Cutting a 12-site piece of the triangular lattice into fragments: lower bounds in the Hubbard model

The sites, with one orbital each, lie on a triangular grid:

 1   2   3   4
   5   6   7   8   9
10  11          12

The 20 nearest-neighbour bonds are 1–2–3–4, 5–6–7–8–9, 10–11, 1–5, 2–5, 2–6, 3–6, 3–7, 4–7, 4–8, 5–10, 5–11, 6–11, 8–12 and 9–12. The Hamiltonian is H = −t Σ hᵢⱼ + U Σ nᵢ↑nᵢ↓, where hᵢⱼ = Σσ (c†ᵢσ cⱼσ + h.c.) hops along a bond. Here t = 1 and U = 8, so energies are in units of t.

We bound E₀, the lowest energy of this finite lattice model with 14 electrons, using interacting pieces of at most six sites.

Bounds are rounded outwards (lower ones down, upper ones up, after a tiny safety margin that can shift even round values). Gaps and percentages come from the printed numbers.

From above, the best determinant found, which breaks spin symmetry with |n↑ − n↓| up to 0.94, gives 8.929 and a Lanczos vector of spin 0 over 627,264 determinants gives E₀ ≤ 7.550, with a hopping energy of −10.7. For a lower bound, put xᵢ = nᵢ − 1 and qᵢ = xᵢ²/2. Since Σxᵢ = 2, the on-site terms equal 8Σqᵢ + 8, and any multiple μ(Σxᵢ − 2) can be subtracted. If H is cut into pieces, E₀ is at least the sum of their lowest eigenvalues, each taken over all electron numbers N and spins S (Anderson's bound).

Start with the bonds. Each term is shared equally among those of the 20 pieces that contain it. Here μ = 4.2, which leaves a constant of 16.4. Like pieces share a row.

piece | how many | N, S | energy ≥
−h₁₂ + 4q₁ + 2q₂ − 2.1x₁ − 1.05x₂ | 3 | 3, 1/2 | −1.076
−h₁₅ + 4q₁ + 1.6q₅ − 2.1x₁ − 0.84x₅ | 2 | 2, 0 | −1.134
−h₂₃ + 2(q₂ + q₃) − 1.05(x₂ + x₃) | 3 | 2, 0 | −1.237
−h₂₅ + 2q₂ + 1.6q₅ − 1.05x₂ − 0.84x₅ | 4 | 2, 0 | −1.298
−h₃₄ + 2q₃ + (8/3)q₄ − 1.05x₃ − 1.4x₄ | 3 | 2, 0 | −1.158
−h₅₆ + 1.6(q₅ + q₆) − 0.84(x₅ + x₆) | 1 | 2, 0 | −1.355
−h₅,₁₁ + 1.6q₅ + (8/3)q₁₁ − 0.84x₅ − 1.4x₁₁ | 2 | 2, 0 | −1.226
−h₉,₁₂ + 4(q₉ + q₁₂) − 2.1(x₉ + x₁₂) | 1 | 3, 1/2 | −1.101
−h₁₀,₁₁ + 4q₁₀ + (8/3)q₁₁ − 2.1x₁₀ − 1.4x₁₁ | 1 | 3, 1/2 | −1.084

So E₀ ≥ 16.4 − 3×1.076 − 2×1.134 − 3×1.237 − 4×1.298 − 3×1.158 − 1.355 − 2×1.226 − 1.101 − 1.084 = −7.465. The pieces' ground states disagree: ⟨q₁⟩ is 0.131 in {1, 5} but 0.256 in {1, 2} (the symmetry-averaged trial state has 0.085). Moving a little of a term to the piece where it contributes the higher energy raises the sum.

The next table tunes the shares, then adds a free-electron piece that spans the whole graph (its minimum is −Σ|one-electron levels|), and then lets overlapping pieces trade terms Sᵢ·Sⱼ, xᵢxⱼ and longer hops that cancel in the sum. Each entry has its own tuned μ. A piece that lies inside a larger one is dropped.

pieces | how many | sites in each | equal | tuned | free piece | trades | gap/hopping energy | seconds
bonds | 20 | 2 | −7.45 | −7.01 | 1.80 | 1.80 | 54% | 1.9
stars (a site and its neighbours) | 6 | 5–6 | 5.51 | 6.28 | 6.28 | 6.44 | 10% | 12
connected triples | 36 | 3 | −0.35 | 4.74 | 4.75 | 4.80 | 26% | 13
triangles | 9 | 3 | 3.63 | 4.74 | 4.75 | 4.77 | 26% | 1.1
connected sets of four | 63 | 4 | 1.03 | 5.69 | 5.69 | 5.85 | 16% | 210
fused triangles (joined in pairs where they share a bond) | 8 | 3–4 | 4.87 | 5.63 | 5.63 | 5.69 | 17% | 2.3

For the stars, the three steps remove 38%, 0% and 8% of the equal shares' gap.

Here is a whole certificate on the stars, with the shares from the column “tuned” rounded. Here μ = 2.5, which leaves a constant of 13. A piece's slack is its mean in the trial state less its bound.

piece | copies | N, S | energy ≥ | slack
−0.2(h₁₂ + h₂₃) − 0.05(h₁₅ + h₃₆ + h₅₆) − 0.15h₂₅ − 0.1h₂₆ + 1.3q₁ + 1.65q₂ + 0.65q₃ + 0.3q₅ + 0.15q₆ − 0.4x₁ − 0.45x₂ − 0.2x₃ − 0.05x₅ | 1 | 6, 0 | −0.276 | 0.100
−0.8h₁₂ − 0.95h₁₅ − 0.7(h₂₅ + h₆,₁₁) − 0.3h₂₆ − 0.75h₅₆ − (h₅,₁₀ + h₁₀,₁₁) − 0.85h₅,₁₁ + 6.7q₁ + 3.15q₂ + 7.3q₅ + 2.6q₆ + 8q₁₀ + 6.85q₁₁ − 2.1x₁ − 1.1x₂ − 2.25x₅ − 0.7x₆ − 2.5x₁₀ − 2.05x₁₁ | 1 | 7, 1/2 | −2.108 | 0.238
−0.35(h₂₃ + h₃₄) − 0.1(h₂₆ + h₄₇ + h₆₇) − 0.2h₃₆ − 0.15h₃₇ + 1.1q₂ + 2.85q₃ + 1.6q₄ + 0.45(q₆ + q₇) − 0.2x₂ − 0.9x₃ − 0.45x₄ − 0.05(x₆ + x₇) | 1 | 5, 1/2 | −0.481 | 0.206
−0.45(h₂₃ + h₃₆ + h₆₇) − 0.15(h₂₅ + h₅,₁₁) − 0.5h₂₆ − 0.25h₃₇ − 0.2h₅₆ − 0.3h₆,₁₁ + 2.1q₂ + 2.05q₃ + 0.4q₅ + 3.75q₆ + 1.5q₇ + 1.15q₁₁ − 0.75x₂ − 0.9x₃ − 0.2x₅ − 1.5x₆ − 0.6x₇ − 0.45x₁₁ | 1 | 7, 1/2 | −1.243 | 0.287
−0.65h₃₄ − 0.3h₃₆ − 0.6(h₃₇ + h₇₈) − 0.9h₄₇ − 0.8h₄₈ − 0.45h₆₇ + 2.45q₃ + 6.35q₄ + 1.05q₆ + 5.55q₇ + 2.05q₈ − 0.5x₃ − 2.05x₄ − 0.25x₆ − 1.9x₇ − 0.45x₈ | 1 | 6, 0 | −1.532 | 0.374
−0.2h₄₈ − 0.4h₇₈ − (h₈₉ + h₈,₁₂ + h₉,₁₂) + 0.05q₄ + 0.5q₇ + 5.95q₈ + 8(q₉ + q₁₂) + 0.05x₇ − 2.05x₈ − 2.5(x₉ + x₁₂) | 1 | 6, 1 | −1.111 | 0.096

So E₀ ≥ 13 − 0.276 − 2.108 − 0.481 − 1.243 − 1.532 − 1.111 = 6.249. The slacks add up to 1.301, which is this certificate's gap, and 29% of that lies in the piece on {3, 4, 6, 7, 8}. The best entry in the table of all the cuts gives 6.44 ≤ E₀ ≤ 7.550.